The first gap of a non-separable two-dimensional optical lattice, without searching the zone

An atom in the infinite continuum has H = −(∂x² + 2∂y²) + V, of period 2π in each coordinate, with

V = −1.5 C₁ − 1.5 C₂ − 0.5 C₃
C₁ = cos x
C₂ = cos y
C₃ = cos x cos y

All quantities are dimensionless, and Eₙ(k) is the nth Bloch level. Bound Δ = min E₂(k) − max E₁(k).

Bounds are rounded outwards (lower ones down, upper ones up). Percentages and bounds on Δ come from the printed numbers.

First compare with separable potentials. For factors in [−1, 1], a product falls short of 1 by at most the sum of their shortfalls, and is at most the mean of their squares. Both bounds are exact at the origin:

−1 + cos x + cos y ≤ C₃ ≤ 1/2 + (1/4) cos 2x + (1/4) cos 2y
V ≥ V₋ = −0.25 − 1.5 cos x − 0.125 cos 2x − 1.5 cos y − 0.125 cos 2y
V ≤ V₊ = 0.5 − 2 cos x − 2 cos y

Their bands are sums of one-dimensional bands, whose edges are periodic or antiperiodic levels. Leaving out the constants:

axis | V₋: band 1 starts above | V₋: band 2 starts above | V₊: band 1 ends below
x | −0.744 | 0.671 | −1.064
y | −0.486 | 1.106 | −0.695

So E₁ ≤ 0.5 − 1.064 − 0.695 = −1.259 and, exciting along x, E₂ ≥ −0.25 + 0.671 − 0.486 = −0.065. That proves Δ ≥ 1.194.

Next put walls at x, y = ±π. Every Bloch state is allowed by free (Neumann) walls, and every state within hard (Dirichlet) walls obeys any Bloch condition. So at all k, E₂ is at least the second free level N₂, and E₁ at most the first hard level D₁. The box's states separate by parity. Term by term, V ≥ v = −(1.5×1 + 1.5×1 + 0.5×1) = −3.5.

The factor cosⁿ(x/2) vanishes on the walls, and has ⟨−∂x²⟩ = n²/(8n − 4) and ⟨cos hx⟩ = n!²/[(n − h)!(n + h)!]. The product with n = 3 and 2 has kinetic energy 9/20 + 2/3, and ⟨C₁⟩ = 3/4, ⟨C₂⟩ = 2/3 and ⟨C₃⟩ = 1/2. So D₁ ≤ −1.258.

N₂ is the least of the second all-even free level and the other parities' lowest ones.

In large bases of sines and cosines, Ritz's method and a Schur complement, with V ≥ −3.5 on the omitted functions, give:

walls | first function | its energy | lowest level | second level
free | 1 | 0 | [−1.381, −1.380] | [1.133, 1.134]
free | sin(y/2) | 1.25 | [0.451, 0.452] | –
free | sin(x/2) | 1 | [0.13933, 0.13934] | –
free | sin(x/2) sin(y/2) | 2.125 | [1.707, 1.708] | –
hard | cos(x/2) cos(y/2) | −0.875 | [−1.30239, −1.30238] | –

So N₂ ≥ 0.13933, from the sin(x/2) level, D₁ ≤ −1.30238, and Δ ≥ 1.44171. Conversely, E₂ ≤ 0.13934 at k = (1/2, 0) and E₁ ≥ −1.30239 at (1/2, 1/2), so Δ ≤ 1.44173. Reflected in the walls, a box's states are Bloch states, and here the walls lose nothing within the precision. Smaller bases, with at least one function for each level, fall short of that upper bound on Δ as follows.

kinetic energy up to | free functions | N₂ ≥ | D₁ ≤ | Δ ≥ | relative shortfall | time
1 | 5 | −2.24 | −0.87 | −1.37 | 195% | 10 ms
2.5 | 9 | −0.89 | −0.87 | −0.02 | 101% | 20 ms
5 | 16 | 0.099 | −1.266 | 1.365 | 5.3% | 10 ms
10 | 28 | 0.1362 | −1.2991 | 1.4353 | 0.45% | 11 ms
20 | 51 | 0.13932 | −1.30237 | 1.44169 | 0.0028% | 11 ms

Moving one pair of walls to 0 and 2π gives N₂ ≥ −1.373 and D₁ ≤ 0.238 for x; N₂ ≥ −1.31 and D₁ ≤ 0.467 for y. Each of these fails to separate the bands.